Delsarte–Yudin bounds for 29 axes on ℝP² with the Riesz repulsion 1/r²

N = 29 undirected axes in ℝ³ act as classical particles. Two at an angle θ have the distance r = sin θ. The energy E sums 1/r² over all 406 pairs, and E₀ is its minimum.

Bounds are rounded outwards (lower ones down, upper ones up) after allowing for numerical error, which can move even a round value. Gaps come from the printed bounds, and shares of the gap are rounded so that they add up.

With t = cos²θ, a pair has f(t) = 1/(1 − t). The zonal polynomials of ℝP² are P₁ = (3t − 1)/2, P₂ = (35t² − 30t + 3)/8, P₃ = (231t³ − 315t² + 105t − 5)/16, P₄ = (6435t⁴ − 12012t³ + 6930t² − 1260t + 35)/128, P₅ = (46189t⁵ − 109395t⁴ + 90090t³ − 30030t² + 3465t − 63)/256, … By the addition theorem, each structure factor S_k = 1 + (2/29) Σ_pairs P_k(t) is a sum of squares. For h = Σ c_k P_k,
E = 420.5 c₀ − 14.5 h(1) + Σ_pairs (f − h) + 14.5 Σ_(k≥1) c_k S_k,
so E₀ ≥ 420.5 c₀ − 14.5 h(1) if h ≤ f and c₁, c₂, … ≥ 0.

Where should h touch f? The uniform moments are ⟨t^j⟩ = 1/3, 1/5, 1/7, 1/9, 1/11, 1/13, 1/15, … If S₁ to S_m vanished, a particle's 28 partners would have Σ t^j = 29⟨t^j⟩ − 1 = 26/3, 24/5, 22/7, 20/9, 18/11, 16/13, 14/15, … up to j = m. Rule m, the Gauss or Radau quadrature for these sums, puts w partners at each root t of a polynomial. As f's derivatives are nonnegative, its Hermite interpolant there is an h ≤ f. Each has c_k ≥ 0, and proves E₀ ≥ 14.5 Σ w f. The last column is the rule's own 1 + Σ w P_(m+1)(t), which no real configuration can make negative. All entries are calculated from the unrounded t and w.
m | polynomial | t (w) | f(t) | lower bound | S_(m+1)
1 | 42t − 13 | 0.310 (28) | 1.448 | 587 | −9.3
2 | t(65t − 36) | 0 (12.35), 0.554 (15.65) | 1.000, 2.241 | 687.6 | −7.0
3 | 805t² − 630t + 57 | 0.104 (17.99), 0.678 (10.01) | 1.117, 3.108 | 742.2 | −5.2
4 | t(1197t² − 1190t + 225) | 0 (7.7), 0.254 (13.08), 0.740 (7.22) | 1.000, 1.340, 3.849 | 768.8 | −3.2
5 | 1617t³ − 1890t² + 525t − 20 | 0.045 (12.13), 0.358 (9.89), 0.766 (5.98) | 1.047, 1.557, 4.275 | 778.22 | −0.50
6 | t(1716t³ − 2079t² + 630t − 35) | 0 (3.03), 0.071 (9.8), 0.372 (9.29), 0.768 (5.87) | 1.000, 1.077, 1.592, 4.314 | 778.79 | 5.8
At m = 7, 6435t⁴ + 12012t³ − 20790t² + 6300t − 245 has a root outside (0, 1). Rule 6 has S₈ = 1.4, S₉ = −2.8, S₁₀ = 2.5, S₁₁ = −0.80, S₁₂ = 2.1.

For an explicit h of degree 4, round the nodes to 0, 0.25, 0.25, 0.75, 0.75 (doubled where h is tangent). Calculated unrounded and shown to 3 decimals, f's divided differences are
order 0: 1, 1.333, 1.333, 4, 4
order 1: 1.333, 1.778, 5.333, 16
order 2: 1.778, 7.111, 21.333
order 3: 7.111, 28.444
order 4: 28.444
h = 1 + 1.333t + 1.778t(t − 0.25) + 7.111t(t − 0.25)² + 28.444t(t − 0.25)²(t − 0.75)
= 1 + 10.667t² − 28.444t³ + 28.444t⁴
= 2.23 + 4.043 P₁ + 3.12 P₂ + 1.707 P₃ + 0.566 P₄.
Here f − h = t(t − 0.25)²(t − 0.75)² f⁽⁵⁾(ξ)/120 ≥ 0, h(1) = 11.67 and E₀ ≥ 768.

Rule 6 violates S₉ ≥ 0. Linear programs go further, with h ≤ f proved in interval arithmetic.
degree | k > 6 held at S_k ≈ 0 | nearest shells t (w) with w ≥ 0.01, uncertified | lower bound | next S_k ≤ −0.002 (k ≤ 22) | seconds
9 | 9 | 0.161 (3.3), 0.381 (8.63), 0.769 (5.84) | 778.89 | S₁₀ = −1.4 | 0.04
10 | 8, 9, 10 | 0.276 (4.2), 0.406 (6.24), 0.77 (5.78) | 779.07 | S₁₁ = −0.28 | 0.04
11 | 8, 9, 10, 11 | 0.295 (4.87), 0.415 (5.37), 0.77 (5.77) | 779.10 | S₁₆ = −0.72 | 0.04
16 | 8, 9, 10, 11, 16 | 0.297 (4.9), 0.415 (5.31), 0.77 (5.77) | 779.10 | S₁₇ = −0.52 | 0.07
22 | 8, 9, 10, 11, 16, 17, 20 | 0.301 (4.95), 0.417 (5.15), 0.77 (5.77) | 779.10 | – | 0.08

The best of 1000 numerical descents has, numerically, the point group C2h, 17 kinds of site and the Delaunay coordinations 5 (×6), 6 (×23), with t from 1×10⁻⁷ to 0.800. Its verified energy gives 779.10 ≤ E₀ ≤ 781.10. Relative to the upper bound, the gap is 25% at degree 1, 12% at 2, 5.0% at 3, 1.6% at 4, 0.37% at 5, 0.30% at 6, 0.28% at 9, 0.26% at 10, 0.26% at 11, 0.26% at 16 and 0.26% at 22.

Of the remaining gap of 2.00, Σ (f − h) supplies 47.8% (all shares are uncertified, and from unrounded values). Here the trial's pairs are assigned to the relaxed optimum's nearest shell in t:
r | partners, relaxed | partners, trial | share of gap
0.480 | 5.77 | 5.79 | 44.7%
0.764 | 5.15 | 5.1 | 3.0%
0.836 | 4.95 | 4.28 | 0.1%
0.927 | 0.50 | 1.86 | under 0.1%
0.972 | 8.61 | 7.59 | under 0.1%
0.993 | 2.71 | 2.21 | under 0.1%
1.000 | 0.31 | 1.17 | under 0.1%
The S_k supply 52.2%, with 11.6% from those that the next table leaves out. Forbidding P_k at degree 22 adds the last column to the relative gap. A 0 means zero within the solvers' tolerance.
k | c_k | relaxed S_k | trial S_k | share of gap | loss
1 | 4.34 | 0 | 3.2×10⁻⁵ | 0.1% | 44%
2 | 3.49 | 0 | 0.00096 | 2.4% | 22%
4 | 0.935 | 0 | 0.0082 | 5.6% | 3.8%
5 | 0.249 | 0 | 0.053 | 9.6% | 1.1%
6 | 0 | 0.084 | 0.46 | 0% | 0
7 | 0 | 5.9 | 4.9 | 0% | 0
8 | 0.0524 | 0 | 0.44 | 16.7% | 0.018%
9 | 0.0606 | 0 | 0.14 | 6.2% | 0.024%

No slack term can exceed the gap, so a ground state has every r ≥ 0.31 (by interval bounds on the last f − h; the trial's least is 0.447) and S₁ ≤ 2.00/(14.5c₁) ≤ 0.032.